Bounds on ground-state correlations in the attractive Hubbard model on the two-leg ladder at n = 1

Spin-½ electrons move on an infinite one-dimensional lattice with sites A and B in each cell. Each cell's bonds, with the far end's cell offset in brackets, are of two types:
  α (legs): A–A(1), B–B(1), with t = 1
  β (rungs): A–B, with t = 0.5
Each site has three bonds.

  H = −Σ_bonds t T_ij + Σ_sites (U/2) q_i²,

with T_ij = Σ_σ (c†_iσ c_jσ + h.c.) and q_i = n_i − 1. Here U = −4. There is n = 1 electron per site, and e is the ground-state energy per site. What can be proved about ⟨q(A0)²⟩ and ⟨T(A0,A1)⟩ and about other local means, in any ground state averaged over the translations and point symmetries of H? Sites are named by position, so B1 is site B of cell 1.

Bounds and proved ranges are rounded outwards (lower ends down, upper ends up), and a tiny safety margin can shift even round values. Percentages and ratios come from the printed numbers.

Averaging also over spin rotations and the particle–hole symmetry changes none of the means bounded here. The state's expectation values (moments) have the given density, and obey four more kinds of constraint. Minimizing and maximizing a mean over all symmetric moments that do so is a semidefinite program, whose dual certifies the range.

Positivity: ⟨O†O⟩ ≥ 0 for every O on one bond, and for all linear combinations of the following. Operators are taken from windows: those of radius 0 to 5, counted in bonds, around the site A0 hold 1, 4, 8, 12, 16 and 20 sites. The largest supplies c_i; b_i. That of radius 3 supplies S_i; {n_i, n_i²}; c_i c_i; c†_i c_j; c_i c_j; q_i c_j; S_i c_j; c†_i c_j c_j; S_i S_j. Here a pair i, j is a bond; b_iσ = (2n_i,−σ − 1)c_iσ; S is the spin. Adjoints and all spin components are included. Positivity is also imposed for all O on the sites A0 B0 A1 B1. These involve 749 moments and give e ≥ −2.6539.

Energy: a ground state lies below every trial state. Uncorrelated sites, filled at random so as to minimize just the on-site terms, have energy −2. A BCS state (on-site pair amplitudes up to 0.38) gives e ≤ −2.5096. Matrix-product states of bond dimension 16, 40 and 100 give e ≤ −2.5819, −2.5949 and −2.5993. So the moments' energy is held below −2.5993.

Stationarity: ⟨[H, O]⟩ = 0 for every number-conserving O. A search among O of low degree gave eleven independent equations with no new moments, raising the bound to −2.6518. Examples follow. We write P_ij = c†_i↑ c†_i↓ c_j↓ c_j↑ + h.c., X_ij = Σ_σ (c†_iσ c_jσ + h.c.)(n_i,−σ − ½), Y_ij = Σ_σ (c†_iσ c_jσ + h.c.)(n_i,−σ − n_j,−σ)², S_ij = ½ c†_i σ c_j + h.c. (σ being the Pauli matrices) and R_kij = c†_k↑ c†_k↓ (c_i↓ c_j↑ + c_j↓ c_i↑) + h.c.
O = Σ_σ (n_i,−σ − ½) c†_iσ c_jσ − h.c., with i = A2, j = A1, gives after merging equivalent terms
  −1 + 2⟨q(A1)²⟩ − ⟨q(A1) q(A2)⟩ + 4⟨S(A1)·S(A2)⟩ + 2⟨P(A1,A2)⟩ − 2⟨Y(A1,A2)⟩ + 0.5⟨X(A1,B2)⟩ + ⟨X(A0,A2)⟩ − 0.25⟨q(A2) T(A1,B2)⟩ + ⟨S(A2)·S(A1,B2)⟩ + 0.5⟨R(A2,A1,B2)⟩ − 0.5⟨q(A2) T(A1,A3)⟩ + 2⟨S(A2)·S(A1,A3)⟩ + ⟨R(A2,A1,A3)⟩ = 0.
From the best trial state's unrounded means these terms are about −1.00000, 1.58958, 0.42778, −0.24420, 0.80020, −1.59318, −0.01632, −0.04281, 0.01008, −0.03990, 0.02509, 0.11356, −0.25892 and 0.23918, with sum 0.01014. Without stationarity, the moments found at the lowest and highest ⟨q(A0)²⟩ make it −0.80 and 0.95.
O = Σ_σ (n_i,−σ − ½) c†_iσ c_jσ − h.c., with i = B0, j = A0, gives after merging equivalent terms
  −0.5 + ⟨q(A0)²⟩ − 0.5⟨q(A0) q(B0)⟩ + 2⟨S(A0)·S(B0)⟩ + ⟨P(A0,B0)⟩ − 2⟨Y(A0,B0)⟩ + 2⟨X(A0,B1)⟩ − ⟨q(B0) T(A0,B1)⟩ + 4⟨S(B0)·S(A0,B1)⟩ + 2⟨R(B0,A0,B1)⟩ = 0.
From the best trial state's unrounded means these terms are about −0.50, 0.79, 0.08, −0.01, 0.10, −0.37, −0.07, 0.04, −0.16 and 0.10, which cancel to two decimals. Without stationarity, the moments found at the lowest and highest ⟨q(A0)²⟩ make it −0.16 and 0.22.

Stability: the state is a ground state of H − μN for some chemical potential μ, so ⟨O†[H − μN, O]⟩ ≥ 0. This is imposed for linear combinations of one-site operators from the window of radius 3. Particle–hole symmetry allows μ = 0, so they may add or remove particles. For Hermitian O it is the sum rule ⟨[O, [H, O]]⟩ ≥ 0:
  O = q(A0) gives 0.5⟨T(A0,B0)⟩ + 2⟨T(A0,A1)⟩ ≥ 0.

The table has the proved ranges as constraints are added, and then as some are weakened again.
constraints | ⟨q(A0)²⟩ | ⟨T(A0,A1)⟩ | seconds
single bonds and energy | 0.236 to 0.984 | 0.481 to 2.000 | <0.1
positivity and energy | 0.680 to 0.889 | 0.741 to 1.179 | 4
+ stationarity | 0.712 to 0.835 | 0.829 to 1.110 | 4
+ stability | 0.712 to 0.835 | 0.829 to 1.110 | 4
all four, with the mean-field ceiling −2.5096 | 0.646 to 0.869 | 0.649 to 1.153 | 4
no energy ceiling | 0.638 to 0.989 | −0.001 to 1.153 | 4
no energy ceiling and no stability | 0.000 to 1.000 | −1.165 to 1.165 | 3
For ⟨q(A0)²⟩, stationarity narrows the range by 41%. With no ceiling it is 2.9 times as wide, and there stability cuts 65% of the range. For ⟨T(A0,A1)⟩, stationarity narrows the range by 36%. With no ceiling it is 4.1 times as wide, and there stability cuts 50% of the range.

With all constraints, the proved ranges are these, beside uncertified values.
mean | bonds apart | proved range | best trial state | mean field
⟨q(A0)²⟩ | 0 | 0.712 to 0.835 | 0.795 | 0.790
⟨T(A0,A1)⟩ | 1 | 0.829 to 1.110 | 0.946 | 0.848
⟨T(A0,B0)⟩ | 1 | −0.045 to 0.601 | 0.254 | 0.325
⟨S(A0)·S(A1)⟩ | 1 | −0.086 to −0.047 | −0.061 | −0.067
⟨S(A0)·S(B0)⟩ | 1 | −0.048 to 0.023 | −0.007 | −0.010
⟨S(A0)·S(A2)⟩ | 2 | −0.055 to 0.041 | −0.006 | −0.003
⟨S(A0)·S(B1)⟩ | 2 | −0.049 to 0.035 | −0.002 | −0.002
⟨S(A0)·S(B2)⟩ | 3 | −0.057 to 0.057 | −0.002 | −0.001
⟨S(A0)·S(A3)⟩ | 3 | −0.061 to 0.060 | −0.001 | −0.001
⟨q(A0) q(A1)⟩ | 1 | −0.685 to −0.106 | −0.428 | −0.090
⟨q(A0) q(B0)⟩ | 1 | −0.603 to 0.497 | −0.151 | −0.013
⟨q(A0) q(A2)⟩ | 2 | −0.447 to 0.579 | 0.156 | 0.003
⟨q(A0) q(B1)⟩ | 2 | −0.530 to 0.596 | 0.134 | 0.002
⟨q(A0) q(A3)⟩ | 3 | −0.625 to 0.579 | −0.147 | −0.001
⟨P(A0,B0)⟩ | 1 | −0.384 to 0.501 | 0.100 | 0.303
⟨P(A0,A1)⟩ | 1 | 0.136 to 0.556 | 0.400 | 0.380

The sign of the spin correlation is antiferromagnetic for ⟨S(A0)·S(A1)⟩, and left open for ⟨S(A0)·S(B0)⟩, ⟨S(A0)·S(A2)⟩, ⟨S(A0)·S(B1)⟩, ⟨S(A0)·S(B2)⟩ and ⟨S(A0)·S(A3)⟩. The ranges exclude the mean-field value of ⟨q(A0) q(A1)⟩. The energy itself is known to 8.8% of the 0.5993 gained over the uncorrelated sites: −2.6518 ≤ e ≤ −2.5993.